Order of two Bloch levels at M in a hexagonal lattice with plane group p31m

A particle in the infinite continuum has H = −∇² + V, with

V = −0.1 C₁ + 0.05 C₂
C₁ = cos x + cos y + cos(x − y)
C₂ = sin(2x − y) − sin(x − 2y) − sin(x + y)

The coordinates are the phases bᵢ·r of the cell's reciprocal basis, so ∇² = ∂x² + ∂x∂y + ∂y², with energies in units of ħ²b₁²/2m. Reciprocal vectors G = (h, j) have integer entries, and |G|² = h² + hj + j².

At Bloch vector k = (1/2, 0), sector A is even under (x, y) → (−x, −x + y). Sector B is odd under (−x, −x + y). Bound their lowest levels, E_A and E_B, and Δ = E_B − E_A.

Bounds are rounded outwards (lower ones down, upper ones up). Percentages and bounds on Δ come from the printed numbers.

Term by term V ≥ −(0.1×3 + 0.05×3) = −0.45, and subdividing the cell proves V ≥ v = −0.301.

Sector A has symmetrized waves of kinetic energy 0.25, 0.75, 0.75, …, of which eleven are needed.

function | kinetic energy t | mean square
f₁ = cos(x/2) | 0.25 | 1/2
f₂ = cos(x/2 − y) | 0.75 | 1/2
f₃ = sin(x/2 − y) | 0.75 | 1/2
f₄ = cos(3x/2 − y) + cos(x/2 + y) | 1.75 | 1
f₅ = sin(3x/2 − y) − sin(x/2 + y) | 1.75 | 1
f₆ = cos(3x/2) | 2.25 | 1/2
f₇ = cos(3x/2 − 2y) + cos(x/2 − 2y) | 3.25 | 1
f₈ = sin(3x/2 − 2y) + sin(x/2 − 2y) | 3.25 | 1
f₉ = sin(5x/2 − y) − sin(3x/2 + y) | 4.75 | 1
f₁₀ = sin(5x/2 − 2y) − sin(x/2 + 2y) | 5.25 | 1
f₁₁ = sin(3x/2 − 3y) | 6.75 | 1/2

C₁f₁ = (1/2) f₁ + f₂ + (1/2) f₄ + (1/2) f₆
C₂f₁ = (1/2) f₅ − (1/2) f₈ + (1/2) f₉
Vf₁ = −0.05 f₁ − 0.1 f₂ − 0.05 f₄ + 0.025 f₅ − 0.05 f₆ − 0.025 f₈ + 0.025 f₉
C₁f₂ = f₁ + (1/2) f₄ + (1/2) f₇
C₂f₂ = −(1/2) f₃ + (1/2) f₁₀ − (1/2) f₁₁
Vf₂ = −0.1 f₁ − 0.025 f₃ − 0.05 f₄ − 0.05 f₇ + 0.025 f₁₀ − 0.025 f₁₁

So f₁ has energy θ = 0.25 − 0.05 = 0.2, and squared couplings (after normalization) w₂ = 0.1² = 0.01, w₄ = 0.05²×2 = 0.005, w₅ = 0.025²×2 = 0.00125, w₆ = 0.05² = 0.0025, w₈ = 0.025²×2 = 0.00125 and w₉ = 0.025²×2 = 0.00125. Orthogonal to f₁ and f₂, H ≥ t + v ≥ 0.75 − 0.301 = 0.449. So E = 0.1739 is a lower bound if the Schur complement of H − E on f₁ and f₂ is nonnegative. Each other function lowers that by at most the product of its couplings over t + v − E, which leaves 1/2 × [[a, b], [b, c]], with
a = 0.0261 − 0.00625/1.2751 − 0.0025/1.7751 − 0.00125/2.7751 − 0.00125/4.2751 ≥ 0.01904
c = 0.5761 − 0.000625/0.2751 − 0.005/1.2751 − 0.005/2.7751 − 0.00125/4.7751 − 0.000625/6.2751 ≥ 0.56774
|b| = |−0.1 − 0.005/1.2751| ≤ 0.10393
As a > 0 and ac ≥ b², E_A ≥ 0.1739. From above, f₁ + u f₂ has energy (0.2 − 0.2 u + 0.75 u²)/(1 + u²), and u = 0.18 gives E_A ≤ 0.1824.

Sector B starts at t = 0.25, 1.75, 1.75, …, of which eleven are needed.

function | t | mean square
g₁ = sin(x/2) | 0.25 | 1/2
g₂ = cos(3x/2 − y) − cos(x/2 + y) | 1.75 | 1
g₃ = sin(3x/2 − y) + sin(x/2 + y) | 1.75 | 1
g₄ = sin(3x/2) | 2.25 | 1/2
g₅ = cos(3x/2 − 2y) − cos(x/2 − 2y) | 3.25 | 1
g₆ = sin(3x/2 − 2y) − sin(x/2 − 2y) | 3.25 | 1
g₇ = cos(5x/2 − y) − cos(3x/2 + y) | 4.75 | 1
g₈ = sin(5x/2 − y) + sin(3x/2 + y) | 4.75 | 1
g₉ = sin(5x/2 − 2y) + sin(x/2 + 2y) | 5.25 | 1
g₁₀ = cos(5x/2 − 3y) − cos(x/2 − 3y) | 7.75 | 1
g₁₁ = cos(7x/2 − 2y) − cos(3x/2 + 2y) | 9.25 | 1

C₁g₁ = −(1/2) g₁ + (1/2) g₃ + (1/2) g₄
C₂g₁ = (1/2) g₂ + (1/2) g₅ − (1/2) g₇
Vg₁ = 0.05 g₁ + 0.025 g₂ − 0.05 g₃ − 0.05 g₄ + 0.025 g₅ − 0.025 g₇
C₁g₃ = g₁ + g₄ + (1/2) g₆ + (1/2) g₈ + (1/2) g₉
C₂g₃ = (1/2) g₂ + (1/2) g₅ + (1/2) g₁₀ − (1/2) g₁₁
Vg₃ = −0.1 g₁ + 0.025 g₂ − 0.1 g₄ + 0.025 g₅ − 0.05 g₆ − 0.05 g₈ − 0.05 g₉ + 0.025 g₁₀ − 0.025 g₁₁

Here θ = 0.25 + 0.05 = 0.3, and w₂ = 0.025²×2 = 0.00125, w₃ = 0.05²×2 = 0.005, w₄ = 0.05² = 0.0025, w₅ = 0.025²×2 = 0.00125 and w₇ = 0.025²×2 = 0.00125. Keeping g₁ and g₃, with E = 0.2928 below 1.75 − 0.301:
a = 0.0072 − 0.00125/1.1562 − 0.0025/1.6562 − 0.00125/2.6562 − 0.00125/4.1562 ≥ 0.00383
c = 2.9144 − 0.00125/1.1562 − 0.01/1.6562 − 0.00625/2.6562 − 0.005/4.1562 − 0.005/4.6562 − 0.00125/7.1562 − 0.00125/8.6562 ≥ 2.90233
|b| = |−0.1 − 0.00125/1.1562 − 0.005/1.6562 − 0.00125/2.6562| ≤ 0.10458
As a > 0 and ac ≥ b², E_B ≥ 0.2928. From above, g₁ + u g₃ has energy (0.3 − 0.2 u + 3.5 u²)/(1 + 2 u²), and u = 0.034 gives E_B ≤ 0.2966.

So far 0.1104 ≤ Δ ≤ 0.1227, which already puts A lower. Now let P project on a sector's n functions of least kinetic energy, listed above or not. Ritz's upper bound ignores the rest. Schur's lower bound keeps the couplings to them, but lowers V to −0.301 among them. Aronszajn's lowers W = V + 0.301 ≥ 0 to WP(PWP)⁻¹PW, and also bounds the second level, which Temple's inequality needs.

sector | n | Ritz (upper) | Schur | Aronszajn | Temple | (upper − best lower)/splitting | time
A | 1 | 0.200 | 0.158 | 0.163 | 0.114 | 31% | 2 ms
A | 3 | 0.1824 | 0.1739 | 0.1744 | 0.1583 | 6.8% | 2 ms
A | 8 | 0.17562 | 0.17529 | 0.17530 | 0.17311 | 0.27% | 2 ms
A | 19 | 0.17531826 | 0.17531802 | 0.17531802 | 0.17531431 | 0.00020% | 2 ms
B | 1 | 0.3000 | 0.2923 | 0.2924 | 0.2902 | 6.4% | 2 ms
B | 3 | 0.2957 | 0.2930 | 0.2931 | 0.2917 | 2.2% | 2 ms
B | 8 | 0.2934430 | 0.2934388 | 0.2934388 | 0.2934267 | 0.0036% | 2 ms
B | 19 | 0.29343909 | 0.29343906 | 0.29343906 | 0.29343893 | 2.5×10⁻⁵% | 2 ms

Hence 0.11812080 ≤ Δ ≤ 0.11812107, and A is lower. Among all the levels at this k (uncertified), E_A is band 1 and E_B is band 2.

First-order perturbation theory gives Δ = 0.1. Second order gives 0.2 − 0.01/0.5 − 0.00625/1.5 − 0.0025/2 − 0.00125/3 − 0.00125/4.5 ≈ 0.17389 for A, which is provably too low, by about 1.2% of |Δ|. For B it gives 0.3 − 0.00625/1.5 − 0.0025/2 − 0.00125/3 − 0.00125/4.5 ≈ 0.29389, which is provably too high, by about 0.38% of |Δ|.

Against E_B ≈ 0.293439070 (from a more precise calculation), at n = 8 the Ritz value, 0.293442908, is 0.000003838 too high and the Schur bound, 0.293438856, is 0.000000214 too low. The omitted part of the state has mean kinetic energy 6.0 and mean potential −0.005 (uncertified), where the bound assumes −0.301. Giving every omitted function the least of their kinetic energies, 5.25, makes the Schur bound 0.293437946, which multiplies its error by 5.3. Using the floor −0.45 instead makes the Schur bound 0.293438740, which multiplies its error by 1.5.